Second-order bounds on the dipole moment μ_y of methyl vinyl ketone

Methyl vinyl ketone, C₄H₆O, has the SMILES C=CC(C)=O, whose order numbers its heavy atoms. Its heavy atoms are held planar, with these (x, y, z) in Å and their images under x → −x: C1 (0, 0.50, 1.61), C2 (0, 1.09, 0.41), C3 (0, 0.38, −0.90), C4 (0, −1.14, −0.93), O5 (0, 1.04, −1.94), H on C1 (0, −0.58, 1.72), H on C1 (0, 1.08, 2.53), H on C4 (−0.88, −1.54, −0.42), H on C4 (0, −1.47, −1.97). The other hydrogens lie on the outer bisectors, with C–H = 1.09 Å. π means odd in x. Ĥ is the Coulomb Hamiltonian of 6 π electrons (32 more are frozen) in 6 orbitals: π₁² π₂² π₃² of Hartree–Fock (RHF) in cc-pVDZ, and the 3 virtual π combinations closest to the STO-3G space. Its rounded integrals define a finite-basis problem, not the continuum one. Energies are in Eh, with totals counted from E(RHF) = −229.822 Eh. The Fock levels are π₁ −0.600 (41% on C4), π₂ −0.500 (44% on O5), π₃ −0.391 (44% on C1), π₄ 0.176, π₅ 0.348 (36% on C2) and π₆ 0.640 (47% each on C4 and H). Percentages are uncertified weights of orbitals on atoms (all H together) and, below, of vectors in excitations i → a of the RHF determinant (only the largest are listed).

ψ is the lowest of 175 ¹A′ states (in Cs), and A is the dipole moment μ_y, Σqy over all charges q, about the centre of nuclear charge (in D). Operators are projected on these states. Enclose ⟨A⟩ in ψ with a width quadratic in the error of the trial states φ: configuration interaction truncated by excitation rank. A sharp floor under the second level may be used. Bounds are rounded outwards. Widths are taken from the printed bounds; other table entries, intermediate steps and diagnostics use unrounded values.

As exceptions, shares of the width and ratios quoted in the text come from the printed numbers. The bound s on the sine of φ's angle to ψ is rounded up.

The one-electron matrix of A has the rounded eigenvalues −3.81, −3.49, −0.98, −0.45, 6.74, 9.03, and the frozen electrons add −7.42. Filling the unrounded ones from either end with 3 pairs gives A₋ = −24 ≤ A ≤ A₊ = 23.3. The second ¹A′ level (22% π₃ → π₄), rounded down, is β = 0.309. A verified Cholesky factorization of Ĥ − β plus a rank-one term proves that only ψ lies below it (this step needs the whole matrix, and is not timed below). Let E and a be the means in φ, r = (Ĥ − E)φ, σ = ‖r‖ and f = (A − a)φ. By Temple and Eckart, the sine of φ's angle to ψ is at most s = σ/√(σ² + (β − E)²).

For x ⊥ φ, subtracting [Ĥ, |x⟩⟨φ| − |φ⟩⟨x|] from A leaves ⟨A⟩ unchanged since ψ is an eigenstate (the hypervirial theorem). In φ, the mean becomes a′ = a − 2⟨r, x⟩ and the spread ρ = ‖f − Kx‖, where K is Ĥ − E projected off φ. Splitting ψ along and across φ then puts ⟨A⟩ between a′ ∓ 2sρ + s²(A∓ − a′ ∓ 2σ‖x‖), and solving Kx ≈ f removes the term linear in s.

CISDTQ has E = −0.0621 and σ = 0.007578, so s = 0.007578/√(0.007578² + 0.3711²) ≈ 0.0205. It has a = −1.5298, ‖f‖ = 3.260 and ⟨r, f⟩ = −7.28×10⁻⁵. On f, K has mean 0.59258 and root mean square 0.61239, so the best multiple is x = (0.59258/0.61239²) f = 1.58 f, with ρ = 3.260×√(1 − (0.59258/0.61239)²) ≈ 0.82. With x minimizing ρ among m vectors f, Kf, …:
m | ms | ρ | ‖x‖ | a′ | 2sρ | lower | upper
0 | – | 3.26 | 0 | −1.5298 | 0.133 | −1.68 | −1.38
1 | 0.4 | 0.823 | 5.15 | −1.5295 | 0.0336 | −1.573 | −1.485
2 | 1 | 0.285 | 5.81 | −1.5293 | 0.0117 | −1.551 | −1.507
4 | 2 | 0.0958 | 5.95 | −1.5293 | 0.00391 | −1.543 | −1.515
8 | 3 | 0.00384 | 5.99 | −1.5294 | 0.000157 | −1.539 | −1.518
16 | 4 | 1.99×10⁻⁵ | 5.99 | −1.5294 | 8.13×10⁻⁷ | −1.539 | −1.519

At m = 8 the bounds are −1.5294 − 0.000157 − 0.000417×(22.47 + 0.091) and −1.5294 + 0.000157 + 0.000417×(24.83 + 0.091). The two terms in ρ are then 1.5% of the width, against 89% at m = 0. The last x is 31% π₂ → π₅, 26% π₂ → π₄ and 20% π₃ → π₄, and its largest contributions to a′ − a are 0.00011 (π₁² π₂² π₃² → π₄² π₅² π₆²), 0.00011 (π₁² π₂² π₃ → π₄ π₅² π₆²) and 0.00010 (π₁² π₂ π₃² → π₄² π₅ π₆²).

Diagonalization gives −1.529, from which these errors are counted. Each row uses the first m within 15% of its best width, and the last column divides its width by 0.307, the distance from RHF's −1.836 to the uncertified true −1.529 (A₋ or A₊ marks a bound no better than that):
φ | dimension | σ | s | error of a | of the last a′ | width at m = 0 | m used | lower | upper | relative width
RHF | 1 | 0.237 | 0.609 | −0.31 | 0.020 | 27 | 1 | −13 | 11 | 78
CISD | 55 | 0.0661 | 0.177 | −0.035 | −0.0016 | 3.9 | 4 | −2.4 | −0.6 | 5.9
CISDT | 120 | 0.0649 | 0.174 | −0.017 | −0.0023 | 3.8 | 4 | −2.3 | −0.7 | 5.2
CISDTQ | 165 | 0.00758 | 0.0205 | −0.00035 | −5.6×10⁻⁶ | 0.30 | 8 | −1.539 | −1.518 | 0.068
CISDTQ5 | 174 | 0.00700 | 0.0189 | −0.00012 | −1.1×10⁻⁵ | 0.28 | 8 | −1.538 | −1.520 | 0.059

From CISD to CISDTQ5, s falls 9.4-fold, the plain width 14-fold and the corrected one 100-fold. The RHF value, −1.8364, is first excluded by CISDTQ, and CISDTQ5 proves that correlation in this space raises ⟨A⟩ by 0.298 to 0.317 D. ⟨A⟩ is negative, as CISD is the first to prove. Of the uncertified shift, 0.307, changes of occupation (chiefly π₁ −0.020, π₂ −0.051, π₃ −0.077, π₄ +0.088 and π₅ +0.049) supply −0.049. The other 0.356 is off-diagonal, A_pq times the density matrix, with its largest terms from π₁–π₂ (2×4.42×0.0203 ≈ 0.18), π₃–π₄ (2×1.06×0.0413 ≈ 0.088) and π₂–π₄ (2×1.17×0.0358 ≈ 0.084).

Changing C1–C2 from 1.34 Å (moving its two sides rigidly), with new orbitals, CISDTQ5 gives:
C1–C2 | RHF | range | s | m | ρ | a′ | lower | upper
1.20 Å | −1.8 | [−24.3, 23.6] | 0.015 | 8 | 0.0036 | −1.511 | −1.517 | −1.505
1.50 Å | −1.88 | [−23.7, 22.9] | 0.026 | 8 | 0.0063 | −1.536 | −1.551 | −1.520
1.60 Å | −1.92 | [−23.4, 22.8] | 0.030 | 8 | 0.0082 | −1.530 | −1.550 | −1.508